Checking a proposed bound for ten Pauli strings on three qubits

Each site has a spin ½ with Pauli matrices X, Y, Z, and a string is a product of these. A bound on the lowest eigenvalue E₀ is claimed by adding the numbered lines. Is the proof sound, and is the claim true?
  (a) H = Z₁ − X₁X₂ + Y₁X₂ − Z₁Z₂ − X₁X₃ + Z₂Z₃ + Y₂Z₃ − Z₁X₂Z₃ + X₁Y₂Z₃ − Z₁X₂Y₃
    (1) Z₁ + X₁Y₂Z₃ ≥ −√2, as these anticommute
    (2) −X₁X₂ + Y₁X₂ − Z₁X₂Z₃ + Z₂Z₃ + Y₂Z₃ ≥ −√5, as these anticommute
    (3) −Z₁Z₂ − X₁X₃ − Z₁X₂Y₃ ≥ −√3, as these anticommute
    Claim: E₀ ≥ −√2 − √3 − √5
  (b) H = −Z₁ − 3X₁X₂ − 4Y₁X₂ + Z₁Z₂ − 3X₁X₃ + 4Z₂Z₃ + Y₂Z₃ + 2Z₁X₂Z₃ + 4X₁Y₂Z₃ + 2Z₁X₂Y₃
    (1) −Z₁ − 3X₁X₃ + 4X₁Y₂Z₃ ≥ −√26, as these anticommute
    (2) −3X₁X₂ − 4Y₁X₂ + 2Z₁X₂Z₃ + 4Z₂Z₃ + Y₂Z₃ ≥ −√46, as these anticommute
    (3) Z₁Z₂ + 2Z₁X₂Y₃ ≥ −√5, as these anticommute
    Claim: E₀ ≥ −√5 − √26 − √46
  (c) H = −Z₁ + 2X₁X₂ − Y₁X₂ − Z₁Z₂ + 2X₁X₃ + 2Z₂Z₃ + Y₂Z₃ − 2Z₁X₂Z₃ − 2X₁Y₂Z₃ − Z₁X₂Y₃
    (1) −Z₁ + 2X₁X₂ + 2X₁X₃ − 2X₁Y₂Z₃ ≥ −√13, as these anticommute
    (2) −Y₁X₂ − 2Z₁X₂Z₃ + 2Z₂Z₃ + Y₂Z₃ ≥ −√10, as these anticommute
    (3) −Z₁Z₂ − Z₁X₂Y₃ ≥ −√2, as these anticommute
    Claim: E₀ ≥ −√2 − √10 − √13

Proved bounds are rounded outwards (lower ones down, upper ones up). Percentages come from the rounded numbers as printed.

(a) Line by line:
(1) (Z₁ + X₁Y₂Z₃)² = 2, so the minimum is −√2.
(2) (−X₁X₂ + Y₁X₂ − Z₁X₂Z₃ + Z₂Z₃ + Y₂Z₃)² = 5, so the minimum is −√5.
(3) X₁X₃ and Z₁X₂Y₃ commute, and leave the cross term 2(−X₁X₃)(−Z₁X₂Y₃) = 2Y₁X₂Z₃. The square is 3 + 2Y₁X₂Z₃, so the minimum is −√5, not −√3.
The left sides add up to H. With line (3) corrected, the argument proves only E₀ ≥ −√2 − √5 − √5 = −√2 − 2√5 ≥ −5.8864, against the claimed −√2 − √3 − √5 ≈ −5.3823.

For an upper bound, take the state (unnormalized, with Z = 1 on ↑):
  (1 + 2i)|↑↑↑⟩ + |↑↓↑⟩ + |↑↓↓⟩ + (−1 + i)|↓↑↑⟩ + (1 − 2i)|↓↑↓⟩ + 6|↓↓↑⟩ + |↓↓↓⟩ on sites 1, 2 and 3, with ⟨Z₁⟩ = −37/51, ⟨X₁X₂⟩ = 4/17, ⟨X₁X₃⟩ = 8/51, ⟨Y₁X₂⟩ = −26/51, ⟨Z₁Z₂⟩ = 11/17, ⟨Y₂Z₃⟩ = −20/51, ⟨Z₂Z₃⟩ = −11/17, ⟨X₁Y₂Z₃⟩ = −10/17, ⟨Z₁X₂Y₃⟩ = 22/51, ⟨Z₁X₂Z₃⟩ = 16/51
This gives ⟨H⟩ = −37/51 − 4/17 − 26/51 − 11/17 − 8/51 − 11/17 − 20/51 − 16/51 − 10/17 − 22/51 = −79/17 ≤ −4.6470. That does not contradict the claim.

On any set of mutually anticommuting strings P, Σ⟨P⟩² ≤ 1, because the operator Σ⟨P⟩P has the mean Σ⟨P⟩² and squares to that same number. These inequalities can be added with weights. The weighted sets
  6 × {X₁X₂, Y₁X₂, Z₂Z₃, Y₂Z₃, Z₁X₂Z₃}
  5 × {Z₁, X₁X₃, X₁Y₂Z₃}
  4 × {Z₁Z₂, Z₁X₂Z₃, Z₁X₂Y₃}
add up to 5⟨Z₁⟩² + 6⟨X₁X₂⟩² + 6⟨Y₁X₂⟩² + 4⟨Z₁Z₂⟩² + 5⟨X₁X₃⟩² + 6⟨Z₂Z₃⟩² + 6⟨Y₂Z₃⟩² + 10⟨Z₁X₂Z₃⟩² + 5⟨X₁Y₂Z₃⟩² + 4⟨Z₁X₂Y₃⟩² ≤ 15. By Cauchy–Schwarz, with each squared coupling divided by its coefficient in that sum,
  ⟨H⟩² ≤ 15·(1/5 + 1/6 + 1/6 + 1/4 + 1/5 + 1/6 + 1/6 + 1/10 + 1/5 + 1/4) = 28,
so E₀ ≥ −2√7 ≥ −5.2916. The claim is true, though its proof was not sound.

Hence −5.2916 ≤ E₀ ≤ −4.6470, a gap of 14% of the trial energy's depth below the spectrum's mean (at 0). Numerically (uncertified) E₀ ≈ −4.7398, so the lower bound has 86% of the slack.

(b) Line by line:
(1) (−Z₁ − 3X₁X₃ + 4X₁Y₂Z₃)² = 26, so the minimum is −√26.
(2) (−3X₁X₂ − 4Y₁X₂ + 2Z₁X₂Z₃ + 4Z₂Z₃ + Y₂Z₃)² = 46, so the minimum is −√46.
(3) (Z₁Z₂ + 2Z₁X₂Y₃)² = 5, so the minimum is −√5.
The left sides add up to H. So the proof is sound, and E₀ ≥ −√5 − √26 − √46 ≥ −14.1175.

For an upper bound, take the state:
  (1 − i)|↑↑↑⟩ + (−3 + 3i)|↑↑↓⟩ − 7|↑↓↑⟩ − |↑↓↓⟩ + (−2 − 3i)|↓↑↑⟩ + |↓↑↓⟩ − i|↓↓↑⟩ + (−3 − i)|↓↓↓⟩ on sites 1, 2 and 3, with ⟨Z₁⟩ = 9/19, ⟨X₁X₂⟩ = 8/19, ⟨X₁X₃⟩ = 2/5, ⟨Y₁X₂⟩ = 64/95, ⟨Z₁Z₂⟩ = −33/95, ⟨Y₂Z₃⟩ = −14/95, ⟨Z₂Z₃⟩ = −43/95, ⟨X₁Y₂Z₃⟩ = −68/95, ⟨Z₁X₂Y₃⟩ = ⟨Z₁X₂Z₃⟩ = −32/95
This gives ⟨H⟩ = −9/19 − 3·(8/19) − 4·(64/95) − 33/95 − 3·(2/5) + 4·(−43/95) − 14/95 + 2·(−32/95) + 4·(−68/95) + 2·(−32/95) = −1154/95 ≤ −12.1473.

Hence −14.1175 ≤ E₀ ≤ −12.1473, a gap of 16% of the trial energy's depth below the spectrum's mean (at 0). Numerically E₀ ≈ −12.2798, so the lower bound has 93% of the slack.

(c) Line by line:
(1) X₁X₂ and X₁X₃ commute, and leave the cross term 2(2X₁X₂)(2X₁X₃) = 8X₂X₃. The square is 13 + 8X₂X₃, so the minimum is −√21, not −√13.
(2) (−Y₁X₂ − 2Z₁X₂Z₃ + 2Z₂Z₃ + Y₂Z₃)² = 10, so the minimum is −√10.
(3) (−Z₁Z₂ − Z₁X₂Y₃)² = 2, so the minimum is −√2.
The left sides add up to H. With line (1) corrected, the argument proves only E₀ ≥ −√21 − √10 − √2 = −√2 − √10 − √21 ≥ −9.1591, against the claimed −√2 − √10 − √13 ≈ −8.1820.

For an upper bound, take the state:
  (1 − 2i)|↑↑↑⟩ + 7|↑↑↓⟩ + (2 − 3i)|↑↓↑⟩ + (−2 + i)|↑↓↓⟩ − 3|↓↑↑⟩ − i|↓↑↓⟩ + (3 + 2i)|↓↓↑⟩ − 2|↓↓↓⟩ on sites 1, 2 and 3, with ⟨Z₁⟩ = 5/11, ⟨X₁X₂⟩ = −4/9, ⟨X₁X₃⟩ = −6/11, ⟨Y₁X₂⟩ = 2/99, ⟨Z₁Z₂⟩ = 43/99, ⟨Y₂Z₃⟩ = −20/99, ⟨Z₂Z₃⟩ = −53/99, ⟨X₁Y₂Z₃⟩ = 38/99, ⟨Z₁X₂Y₃⟩ = 14/33, ⟨Z₁X₂Z₃⟩ = 62/99
This gives ⟨H⟩ = −5/11 + 2·(−4/9) − 2/99 − 43/99 + 2·(−6/11) + 2·(−53/99) − 20/99 − 2·(62/99) − 2·(38/99) − 14/33 = −218/33 ≤ −6.6060. That does not contradict the claim.

The weighted sets
  6 × {X₁X₂, Y₁X₂, Z₂Z₃, Y₂Z₃, Z₁X₂Z₃}
  4 × {Z₁, X₁X₃, X₁Y₂Z₃}
  2 × {X₁X₃, Z₂Z₃, X₁Y₂Z₃}
  1 × {X₁X₂, X₁Y₂Z₃, Z₁X₂Y₃}
  3 × {Z₁Z₂, Z₁X₂Z₃, Z₁X₂Y₃}
add up to 4⟨Z₁⟩² + 7⟨X₁X₂⟩² + 6⟨Y₁X₂⟩² + 3⟨Z₁Z₂⟩² + 6⟨X₁X₃⟩² + 8⟨Z₂Z₃⟩² + 6⟨Y₂Z₃⟩² + 9⟨Z₁X₂Z₃⟩² + 7⟨X₁Y₂Z₃⟩² + 4⟨Z₁X₂Y₃⟩² ≤ 16. By Cauchy–Schwarz,
  ⟨H⟩² ≤ 16·(1/4 + 4/7 + 1/6 + 1/3 + 4/6 + 4/8 + 1/6 + 4/9 + 4/7 + 1/4) = 3952/63,
so E₀ ≥ −7.9203. The claim is true, though its proof was not sound.

Hence −7.9203 ≤ E₀ ≤ −6.6060, a gap of 20% of the trial energy's depth below the spectrum's mean (at 0). Numerically E₀ ≈ −6.6582, so the lower bound has 96% of the slack.